Sturmian bounds for H₇⁶⁺ as a piece of the square lattice

Nuclei 1–7, each of charge 1, are fixed in the xy plane at (0,1), (1,1), (2,0), (2,1), (2,2), (3,1) and (4,1), in units of 0.8. An electron in ℝ³, at distances r₁, …, r₇ from them, has H = −½Δ − 1/r₁ − … − 1/r₇ in atomic units. We enclose its ground energy E.

Bounds are rounded outwards (lower ones down, upper ones up), and the ratios Mv/v up for E's lower bound and down for its upper one. Gaps and percentages of −E come from the printed bounds.

The point group D₂h makes the sites within {1,7}, {2,6} and {3,5} equivalent. The table gives the distances Rᵢⱼ, the potential of the other charges Zⱼ, and ⟨H⟩ (rounded up) in each nucleus's own 1s orbital. Distances, overlaps and matrices are shown rounded, but used unrounded.
site | to 1 | to 2 | to 3 | to 4 | to 5 | to 6 | to 7 | Σ Zⱼ/Rᵢⱼ | 1s energy
1 | 0 | 0.8 | 1.79 | 1.6 | 1.79 | 2.4 | 3.2 | 3.72 | −3.60
2 | 0.8 | 0 | 1.13 | 0.8 | 1.13 | 1.6 | 2.4 | 5.31 | −4.43
3 | 1.79 | 1.13 | 0 | 0.8 | 1.6 | 1.13 | 1.79 | 4.76 | −4.26
4 | 1.6 | 0.8 | 0.8 | 0 | 0.8 | 0.8 | 1.6 | 6.25 | −4.80
Site 4 gives E ≤ −4.80, and merging all 7 units of charge gives E ≥ −24.5.

In the inner product of −½Δ + k²/2, k/rᵢ = Σₙ Pᵢₙ/n, where Pᵢₙ projects on the n² Sturmians of shell n about site i (hydrogen orbitals, all with exponent k). So H ≥ −k²/2 exactly when K = Σ ZᵢPᵢₙ/n is at most k (Birman–Schwinger). Past shell N, replacing 1/n by 1/(N+1) raises K and gives a lower bound on E, while replacing it by 0 gives an upper bound. As Σₙ Pᵢₙ = 1, either leaves a finite matrix.

For N = 1, K ≤ 3.5 + ½Σ ZᵢPᵢ₁, and that sum's nonzero eigenvalues are those of Mᵢⱼ = S(Rᵢⱼ)Zⱼ, with the overlap S(R) = (1+kR)e^(−kR). For a positive v, the top one lies between the least and greatest (Mv)ᵢ/vᵢ (Collatz–Wielandt). At k = 4.25, S(0.8) = 0.147, S(1.13) = 0.047, S(1.6) = 0.0087, S(1.79) = 0.0043 and the rest are under 0.0005. Here are M, with its columns summed over equivalent sites, and a v:
M | 1,7 | 2,6 | 3,5 | 4 | v | Mv/v
1 | 1.000 | 0.147 | 0.009 | 0.009 | 1 | 1.338
2 | 0.147 | 1.009 | 0.095 | 0.147 | 2 | 1.398
3 | 0.009 | 0.095 | 1.009 | 0.147 | 2 | 1.329
4 | 0.017 | 0.294 | 0.294 | 1 | 3 | 1.398
So K ≤ 3.5 + 1.398/2 ≤ 4.25, and E ≥ −9.03125.
For the upper bound, K ≥ Σ ZᵢPᵢ₁. At k = 2.35, S(0.8) = 0.439, S(1.13) = 0.256, S(1.6) = 0.111, S(1.79) = 0.078, S(2.4) = 0.024 and S(3.2) = 0.0046. Here are M, with its columns summed over equivalent sites, and a v:
M | 1,7 | 2,6 | 3,5 | 4 | v | Mv/v
1 | 1.005 | 0.463 | 0.155 | 0.111 | 5 | 2.498
2 | 0.463 | 1.111 | 0.512 | 0.439 | 10 | 2.374
3 | 0.155 | 0.512 | 1.111 | 0.439 | 9 | 2.401
4 | 0.222 | 0.879 | 0.879 | 1 | 13 | 2.369
So K reaches 2.369 ≥ 2.35, and E ≤ −2.76125.

More shells, with k tuned, give these bounds in interval arithmetic. Only functions invariant under D₂h are needed, as the ground state is positive.
N | functions | tail 7/(N+1) | lower | upper | gap/(−E) | time
1 | 4 | 7/2 | −8.80 | −2.81 | 100% | 20 ms
2 | 11 | 7/3 | −6.52 | −4.35 | 36% | 10 ms
3 | 26 | 7/4 | −6.13 | −5.32 | 14% | 20 ms
4 | 47 | 7/5 | −6.03 | −5.74 | 4.8% | 20 ms
6 | 122 | 1 | −5.994 | −5.951 | 0.72% | 30 ms
8 | 250 | 7/9 | −5.988 | −5.973 | 0.25% | 60 ms
12 | 721 | 7/13 | −5.9844 | −5.9799 | 0.075% | 0.4 s
16 | 1572 | 7/17 | −5.9836 | −5.9814 | 0.037% | 2.2 s
17 | 1860 | 7/18 | −5.9835 | −5.9816 | 0.032% | 3.3 s
From N = 8 to 17 the gap falls like N^−2.7. The upper bound passes site 4's −4.80 by N = 3. An uncertified Ritz calculation in 301 Gaussians gives −5.9826.

A cut only misprices the weight beyond it. Here, uncertified, are the N = 17 trial state's weights ⟨Pᵢₙ⟩ in percent, the Gaussians' ⟨1/rᵢ⟩ = −∂E/∂Zᵢ, and the same derivative of the N = 2 lower bound.
site | n=1 | 2 | 3 | 4 | 5 | 6 | n>6 | ⟨1/rᵢ⟩ | at N=2
1 | 2.1 | 10.6 | 26.5 | 31.9 | 18.3 | 5.7 | 4.9 | 0.656 | 0.957
2 | 22.8 | 37.3 | 29.4 | 7.6 | 1.5 | 0.5 | 0.9 | 1.20 | 1.41
3 | 18.2 | 40.2 | 32.5 | 6.7 | 1.2 | 0.4 | 0.8 | 1.14 | 1.33
4 | 57.6 | 35.4 | 5.7 | 0.3 | 0.5 | 0.2 | 0.3 | 1.73 | 2.01
So ⟨−½Δ⟩ ≈ −5.983 + 2×0.656 + 2×1.20 + 2×1.14 + 1.73 ≈ 1.7. Cutting only some sites from 12 shells to 2 drops the lower bound from −5.985 to −6.336 for {1,7} (5.9% of −E), −6.041 for {2,6} (0.94%), −6.034 for {3,5} (0.82%) and −5.990 for {4} (0.084%).

Taking one nucleus away, with the others fixed, releases its repulsion less the rise in E:
removed | N | new E | repulsion lost | net energy released
1 | 11 | [−5.3669, −5.3626] | [3.7222, 3.7223] | [3.1013, 3.1076]
2 | 11 | [−4.9534, −4.9480] | [5.3094, 5.3095] | [4.2739, 4.2813]
3 | 11 | [−4.9592, −4.9537] | [4.7608, 4.7609] | [3.7310, 3.7385]
4 | 14 | [−4.4698, −4.4671] | 6.25 | [4.7336, 4.7382]
Losing nucleus 4 provably releases most among these.